Is there a gap in a qutrit chain with the moves 02 ↔ 20 and 12 ↔ 21?

Each site of an infinite chain has the states |0⟩, |1⟩, |2⟩, and H = Σhᵢ, where hᵢ acts on 2 consecutive sites as P₁ + P₂ + P₃, with orthogonal projectors on
P₁: 3|02⟩ + |20⟩
P₂: 2|12⟩ − |21⟩
P₃: |10⟩
Bound Δ, the infimum of the positive spectrum over all finite defects and domain walls between zero-energy states.

All bounds are rounded outwards (lower ones down, upper ones up). The percentage after “at least” comes from the printed bounds, and is rounded down.

The moves conserve the counts N(1) and N(2). Up to period 3, the repeating patterns on which no term acts are 0, 1 and 2.

Upper bounds. H maps a finite defect in such patterns only to other shapes and positions of it, and any positive level among these is at least Δ (z is the Bloch phase per step, tried at ±1). A search of hundreds of defects for low levels gave these examples:
- …000 2 000… only hops, in steps of 1. On it 10H = 10 + 3z + 3z⁻¹. At z = −1 this is 2/5.
- …111 2 111… only hops, in steps of 1. On it 5H = 5 − 2z − 2z⁻¹. At z = 1 this is 1/5.

On 3 sites, h₁+h₂ splits the strings on which it acts into connected classes:
002 020 200 (and 1 more with this spectrum): [[9,3,0], [3,10,3], [0,3,1]]/10, eigenvalues 0, 7/10, 13/10
010 (and 3 more with this spectrum): 1
012 021 201: [[8,−4,0], [−4,11,3], [0,3,1]]/10, characteristic polynomial x(50x² − 100x + 41), eigenvalues 0, (10 − 3√2)/10, (10 + 3√2)/10
102 120 210: [[19,3,0], [3,9,−4], [0,−4,12]]/10, characteristic polynomial (x − 2)(50x² − 100x + 41), eigenvalues (10 − 3√2)/10, (10 + 3√2)/10, 2
112 121 211 (and 1 more with this spectrum): [[4,−2,0], [−2,5,−2], [0,−2,1]]/5, eigenvalues 0, 3/5, 7/5

Lower bounds. Let εₘ be the least nonzero level of m consecutive terms with open ends. Terms more than 1 apart commute, so their products are ≥ 0, and ‖h‖ ≤ 1. Squaring the block and adding its translates, as Knabe did, then gives Δ ≥ (mεₘ − 1)/(m − 1). Gosset and Mozgunov's weights j(m + 1 − j) on the terms give (ε₇ − 1/12) at m = 7. A semidefinite program also finds a γ for which H² − γH splits into positive m-term pieces and positive distant products, so Δ ≥ γ.
m | largest matrix | εₘ ≥ | in the class of | Knabe | Gosset–Mozgunov | unknowns in the program | γ | seconds
2 | 3 | 0.5757 | 012 | 0.1514 | 0.1514 | 3 | 0.199999 | 0.04
3 | 6 | 0.4152 | 1022 | 0.1228 | 4/25 | – | not run | 0.02
4 | 10 | 0.3396 | 10222 | 0.119 | 0.166 | – | not run | 0.03
5 | 20 | 0.2980 | 102222 | 0.1225 | 0.169 | – | not run | 0.06
6 | 35 | 0.2728 | 1022222 | 0.127 | 0.171 | – | not run | 0.1
7 | 70 | 0.2562 | 10222222 | 0.132 | 0.172 | – | not run | 0.4

A short certificate, checked exactly, is M = {h₁,h₂} + ΣᵢΣ_P aᵢ(P) Pᵢ ≥ 0, where h = ΣP:
projector | a₁, a₂ | 1 − Σa
P₁ | 1/2, 3/10 | 1/5
P₂ | 2/5, 2/5 | 1/5
P₃ | 1/3, 7/15 | 1/5
The anticommutators have total weight 1 at distance 1, as in H², and farther terms commute and have products ≥ 0. So the translates of M add up to at most H² − (1/5)H, and Δ ≥ 1/5. On each class of connected states on which a term acts, M is
002 020 200 (and 1 more with this spectrum): [[27,36,9], [36,66,18], [9,18,5]]/100, characteristic polynomial x(5000x² − 4900x + 273), eigenvalues 0, 0.0593, 0.921
010 (and 1 more with this spectrum): 7/15
012 021 201: [[32,−52,−12], [−52,89,21], [−12,21,5]]/100, characteristic polynomial x(2500x² − 3150x + 41), eigenvalues 0, 0.0132, 1.25
100 (and 1 more with this spectrum): 1/3
102 120 210: [[721,189,−36], [189,153,−180], [−36,−180,284]]/300, eigenvalues 0.000864, 1.21, 2.65
112 121 211 (and 1 more with this spectrum): [[8,−12,4], [−12,18,−6], [4,−6,2]]/25, eigenvalues 0 (×2), 28/25

The certificate meets the last defect's level, so Δ = 1/5 exactly. The level ε₇ exceeds Δ by at least 28%.